The scattering length of the potential (1 + 2r)/(1 + r)⁶ in the s wave, bounded by its Born series

In the continuum in three dimensions, H = −∇² + g v(r) (ħ = 1, mass ½), with v(r) = (1 + 2r)/(1 + r)⁶. At zero energy and ℓ = 0 the radial function R approaches 1 − a/r. How tightly do N Born terms confine a at g = −10.7 and g = 150, and what changes with v multiplied by 1/(1 + r)²?

Bounds are rounded outwards (lower ones down, upper ones up), as is the limit on the eigenvalues x, but coefficients in formulas go to the nearest. Percentages, except shares of μ, come from the printed numbers.

Expand r R = Σ(−g)ⁿfₙ from the free solution f₀ = y − 1, where y = 1 + r. Later orders are bounded and solve −fₙ₊₁″ = v fₙ with fₙ₊₁(0) = 0. Then a = m₀g − m₁g² + m₂g³ − …, with mₙ = fₙ₊₁(∞).

v f₀ = 2/y⁴ − 3/y⁵ + 1/y⁶
f₁ = 2/15 − 1/(3y²) + 1/(4y³) − 1/(20y⁴)
m₀ = 2/15 ≈ 0.1333333
v f₁ = 4/(15y⁵) − 2/(15y⁶) − 2/(3y⁷) + 5/(6y⁸) − 7/(20y⁹) + 1/(20y¹⁰)
f₂ = 4/525 − 1/(45y³) + 1/(150y⁴) + 1/(45y⁵) − 5/(252y⁶) + 1/(160y⁷) − 1/(1440y⁸)
m₁ = 4/525 ≈ 0.007619048
v f₂ = 8/(525y⁵) − 4/(525y⁶) − 2/(45y⁸) + 8/(225y⁹) + 17/(450y¹⁰) − 13/(210y¹¹) + 163/(5040y¹²) − 11/(1440y¹³) + 1/(1440y¹⁴)
f₃ = 5504/10135125 − 2/(1575y³) + 1/(2625y⁴) + 1/(945y⁶) − 1/(1575y⁷) − 17/(32400y⁸) + 13/(18900y⁹) − 163/(554400y¹⁰) + 1/(17280y¹¹) − 1/(224640y¹²)
m₂ = 5504/10135125 ≈ 0.0005430619
m₃ ≈ 0.00003995136, m₄ ≈ 2.957386×10⁻⁶, m₅ ≈ 2.192127×10⁻⁷, m₆ ≈ 1.625375×10⁻⁸

These are moments of a positive measure μ on the eigenvalues x of the Birman–Schwinger kernel K = √v (−∇²)⁻¹ √v, and a = ∫ g dμ/(1 + gx). Here Tr K = 7/60 ≈ 0.11667 and Tr K² = 37/6300 ≈ 0.0058730, which exceeds each x², so 0 < x < 1/13. For g > −13, Jensen's inequality for dμ shows that (2g/15)/(1 + 2g/35) is below a for repulsion and above it for attraction. For x dμ it gives a ≤ 2g/15 − (4g²/525)/(1 + 1376g/19305). For (1 − 13x)dμ, whose mean is (m₁ − 13m₂)/(m₀ − 13m₁) = 218/13365, it gives a ≥ (16038g/368585)/(1 + 218g/13365) + (19864g/221151)/(1 + g/13). With m₀m₂ − m₁² = 3056/212837625, m₀m₃ − m₁m₂ = 64544/54273594375 and m₁m₃ − m₂² ≈ 9.4751×10⁻⁹, the two-point Gauss rule sharpens the first formula to (2g/15 + 17512g²/5114025)/(1 + 4034g/48705 + 0.000659903g²). Decimals are shown rounded, while these formulas, the Born sums and the bounds use unrounded ones. The tables use such rules for N moments, fixing nodes at the ends of the range as needed (Radau, Lobatto), and gaps are relative to a as found by direct integration.

At g = −10.7 the sector has no bound state, since 10.7 < 13:
N | Born sum | lower | upper | gap
1 | −1.427 | −8.07 | −1.42 | 121%
2 | −2.299 | −6.36 | −3.67 | 49%
3 | −2.964 | −6.00 | −5.10 | 16%
4 | −3.488 | −5.82 | −5.464 | 6.5%
5 | −3.903 | −5.582 | −5.4934 | 1.6%
6 | −4.232 | −5.5022 | −5.495116 | 0.13%
7 | −4.493 | −5.49543 | −5.4951729 | 0.0047%
Direct integration (uncertified) gives −5.4951747, so the four-term sum misses by 37% and the Gauss rule by 0.57%.

At g = 150 the series diverges, its radius being below m₀/m₁ ≈ 17.50:
N | Born sum | lower | upper | gap
1 | 20.00 | 1.59 | 20.0 | 488%
2 | −151.4 | 2.08 | 6.33 | 113%
3 | 1681 | 2.96 | 5.34 | 63%
4 | −18540 | 3.43 | 4.76 | 35%
5 | 206000 | 3.49 | 3.92 | 11%
6 | −2291000 | 3.745 | 3.90 | 4.1%
7 | 2.548×10⁷ | 3.748 | 3.7820 | 0.90%
Direct integration (uncertified) gives 3.7745, so the upper bound has 74% of the slack at N = 4.

With v multiplied by 1/(1 + r)²:
v f₀ = 2/y⁶ − 3/y⁷ + 1/y⁸
f₁ = 1/42 − 1/(10y⁴) + 1/(10y⁵) − 1/(42y⁶)
m₀ = 1/42 ≈ 0.02380952
v f₁ = 1/(21y⁷) − 1/(42y⁸) − 1/(5y¹¹) + 3/(10y¹²) − 31/(210y¹³) + 1/(42y¹⁴)
f₂ = 353/630630 − 1/(630y⁵) + 1/(1764y⁶) + 1/(450y⁹) − 3/(1100y¹⁰) + 31/(27720y¹¹) − 1/(6552y¹²)
m₁ = 353/630630 ≈ 0.0005597577
v f₂ = 353/(315315y⁷) − 353/(630630y⁸) − 1/(315y¹²) + 2/(735y¹³) − 1/(1764y¹⁴) + 1/(225y¹⁶) − 19/(2475y¹⁷) + 86/(17325y¹⁸) − 57/(40040y¹⁹) + 1/(6552y²⁰)
f₃ = 11573/754864110 − 353/(9459450y⁵) + 353/(26486460y⁶) + 1/(34650y¹⁰) − 1/(48510y¹¹) + 1/(275184y¹²) − 1/(47250y¹⁴) + 19/(594000y¹⁵) − 43/(2356200y¹⁶) + 19/(4084080y¹⁷) − 1/(2240784y¹⁸)
m₂ = 11573/754864110 ≈ 0.00001533124
m₃ ≈ 4.293120×10⁻⁷
Now Tr K = 3/70 ≈ 0.042857 and Tr K² = 529/630630 ≈ 0.00083884, so 0 < x < 1/34. For g > −34, 0.00658046g/(1 + 29059g/3606561) + 0.0172291g/(1 + g/34) ≤ a ≤ g/42 − (353g²/630630)/(1 + 11573g/422541). At g = −10.7 that is −0.34607 ≤ a ≤ −0.34541, around the integrated −0.3456802, a gap of 0.19% instead of 16%. The Gauss rule (g/42 + 0.000195475g²)/(1 + 0.0317198g + 0.000101814g²) gives a ≤ −0.3456752. Numerically, the largest x is 1/35.52 instead of 1/13.49, and its share of μ 81% instead of 73%.